Which solvable potential comes closest to an algebraic well in two dimensions?

In the continuum in two dimensions, H = −∇² + V(r) (ħ = 1, mass ½), with V(r) = −4/(1 + r²)^(3/2). With n radial nodes, bound the level (n = 0, m = 0) by pointwise comparison with solvable potentials. Errors, in brackets, are relative to the binding energy.

Bounds are rounded outwards (lower ones down, upper ones up). Errors and the gap come from the printed numbers.

Let U be V plus the centrifugal term. If U − W ≥ c everywhere, min–max puts each level above c plus W's level, and U − W ≤ c puts it below. Each c is proved in interval arithmetic, for rounded parameters. Only some of the forms tried are listed. On each side the last is the best, leaving aside any that barely improves on a simpler one. Errors are measured from the middle of the node count's interval.

For n = 0, m = 0, U = −4/(1 + r²)^(3/2) − 0.25/r², and a validated node count gives −1.0126 < E < −1.0125.
- The Pöschl–Teller form, W = α²s(s − 1)/sinh²(αr) − α²b(b + 1) sech²(αr), has the level −α²(b − s − 2n)² if b > s + 2n. With α = 1.2, s = 0.5 and b = 1.19: W = −0.36/sinh²(1.2r) − 3.752784 sech²(1.2r) and U − W ≥ −0.3776, tightest at r ≈ 1.3. Adding −(1.2·0.69)² ≈ −0.6856 gives E ≥ −1.064 (5.1%).
- The oscillator form, W = s(s − 1)/r² + b²r², has the level b(4n + 2s + 1). With s = 0.5 and b = 1.08: W = −0.25/r² + 1.1664r² and U − W ≤ −2.576, tightest at r ≈ 0.96. Adding 1.08·2 ≈ 2.160 gives E ≤ −0.41 (60%).
- The Kratzer form, W = s(s − 1)/r² − b/r, has the level −b²/(2n + 2s)². With s = 1.07 and b = 2.36: W = 0.0749/r² − 2.36/r and U − W ≤ 0.755, tightest at r ≈ 0.32 and 1.7. Adding −(2.36/2.14)² ≈ −1.216 gives E ≤ −0.46 (55%).
- Pöschl–Teller, with α = 1.1, s = 0.5 and b = 1.37: W = −0.3025/sinh²(1.1r) − 3.928749 sech²(1.1r) and U − W ≤ 0.0003, tightest at r ≈ 0.62 and ∞. Adding −(1.1·0.87)² ≈ −0.9158 gives E ≤ −0.915 (9.6%).
- From above, the search found no gain from moving s away from 0.5 in the oscillator form.
The gap is 15%. This is how far the two best curves lie from U:
r | 0.14 | 0.41 | 0.89 | 1.6 | 2.7
probability inside r | 2% | 15% | 50% | 84% | 98%
Pöschl–Teller, below | 0.022 | 0.068 | 0.032 | 0.026 | 0.201
Pöschl–Teller, above | 0.149 | 0.039 | 0.048 | 0.217 | 0.158